The head of the 2 ← 0 band of ¹⁵N¹⁸O⁻

For the ³Σ⁻ state of ¹⁵N¹⁸O⁻, with electron spin ignored, let ρ = r/(1.269 Å) > 0 be the scaled bond length and z = 1 − 1/ρ. At rotational quantum number J, in cm⁻¹,

H_J = 1.279(−d²/dρ² + J(J + 1)/ρ²) + V, V = 357100z² − 297000z³ − 214000z⁴ + 99000z⁵ + 2400000z⁶.

The constant B = 1.279 belongs to the reduced mass 8.1817 u. V was fitted to B3LYP/def2-TZVPPD energies from 1.08 to 1.62 Å (rms error 5 cm⁻¹ about its unrounded minimum) and made to keep a single well outside that range; the rounded numbers define H_J.

Its eigenvalues are E(v, J), v = 0, 1, …. The R branch has lines R(J) = E(2, J + 1) − E(0, J). Find a J at which they stop rising and turn back, and prove it. All claims are about this model, not about experiment.

Bounds, including derived ones, are rounded outwards (lower ones down, upper ones up). Widths come from the rounded bounds, not all of which are printed.

An uncertified grid solution has rotational constants B₀ = 1.27234 and B₂ = 1.24582. With m = J + 1 the lines are then near 2645.23 + 2.51816m − 0.02652m², highest at J ≈ 46.48. The centrifugal term −4Dm³, with D = 1.279²/357100 = 4.58×10⁻⁶, moves this to 44.3, and the grid's own lines peak at J = 44. A proof needs opposite signs for

R(44) − R(43) = E(2, 45) − E(2, 44) − E(0, 44) + E(0, 43),
R(45) − R(44) = E(2, 46) − E(2, 45) − E(0, 45) + E(0, 44).

Upper bounds alone decide neither. Sharp lower bounds up to v = 2 need a rough one on v = 3. Sturm's theorem gives V ≥ 266000(z + 0.0007)² − 1 on z < 1. This Kratzer potential has the exact levels 266000·1.0007²·(1 − g/n²) − 1, with g = 266000/1.279 = 207974.980 and n = v + ½ + √(g + (J + ½)²). Hence E(3, 43) ≥ 6388 (n = 461.612683), E(3, 44) ≥ 6496 (n = 461.708719), E(3, 45) ≥ 6607 (n = 461.806917) and E(3, 46) ≥ 6719 (n = 461.907276).

At J = 45, the 3 functions ρ^(518.7 + k) exp(−510ρ), k = 0, 1, 2, have Ritz values θ = 3287.78, 4592.83, 5879.14, rounded up. The residuals (H − θᵢ)φᵢ of the Ritz vectors have the Gram matrix

G ≈ [504.1, −280.4, 97.51; −280.4, 1958, −1011; 97.51, −1011, 4634].

The distances to 6607 are d = 3319, 2014, 727.9. Lehmann's lower bounds are the eigenvalues of the matrix form of Temple's formula,

θᵢδᵢⱼ − Gᵢⱼ/√(dᵢdⱼ) ≈ [3287.62, 0.11, −0.06; 0.11, 4591.85, 0.83; −0.06, 0.83, 5872.77],

namely E(0, 45) ≥ 3287.61, E(1, 45) ≥ 4591.85 and E(2, 45) ≥ 5872.77.

The table's first two rows take their upper bounds from ρ^518.7 to ρ^520.7, times exp(−510ρ), and each later row adds one power at either end. Widths of enclosures are relative to 2B = 2.558, the spacing of lines near the band's origin. Bounds that are not printed are kept to 6 decimals. Lehmann's times leave out optimizing the Kratzer potential and the exponents.

lower bounds | width of E(0, 45) | width of E(2, 45) | R(44) − R(43) | R(45) − R(44) | time
Kratzer | 3470% | 15700% | [−490, 491] | [−489, 490] | 300 ms
Lehmann, 3 functions | 6.6% | 249% | [−7, 7] | [−7, 7] | 30 ms
Lehmann, 5 functions | 0.0043% | 228% | [−6, 6] | [−6, 6] | 30 ms
Lehmann, 7 functions | 0.00020% | 0.38% | [0.039, 0.060] | [−0.018, 0.002] | 40 ms
Lehmann, 9 functions | 3.9×10⁻⁵% | 0.013% | [0.04891, 0.04954] | [−0.00907, −0.00834] | 40 ms
Lehmann, 11 functions | 3.9×10⁻⁵% | 0.00020% | [0.049244, 0.049256] | [−0.008691, −0.008679] | 40 ms

Both signs are first decided with 9 functions. The last row gives

J | E(0, J) | E(2, J + 1) | R(J)
43 | [3064.395581, 3064.395582] | [5767.520765, 5767.520770] | [2703.125183, 2703.125189]
44 | [3174.803471, 3174.803472] | [5877.977905, 5877.977910] | [2703.174433, 2703.174439]
45 | [3287.647455, 3287.647456] | [5990.813204, 5990.813209] | [2703.165748, 2703.165754]

So the R branch of ¹⁵N¹⁸O⁻ turns back at J = 44, about 57.9 cm⁻¹ above the band's origin. The rigid estimate 46.48 is 2 lines too late, and the corrected one, 44.3, names the right line.

Gaps and ratios use the printed bounds unless stated. Intermediate decimals and uncertified values are each rounded from full precision, but the formula for the lines and both estimates of J use the printed constants.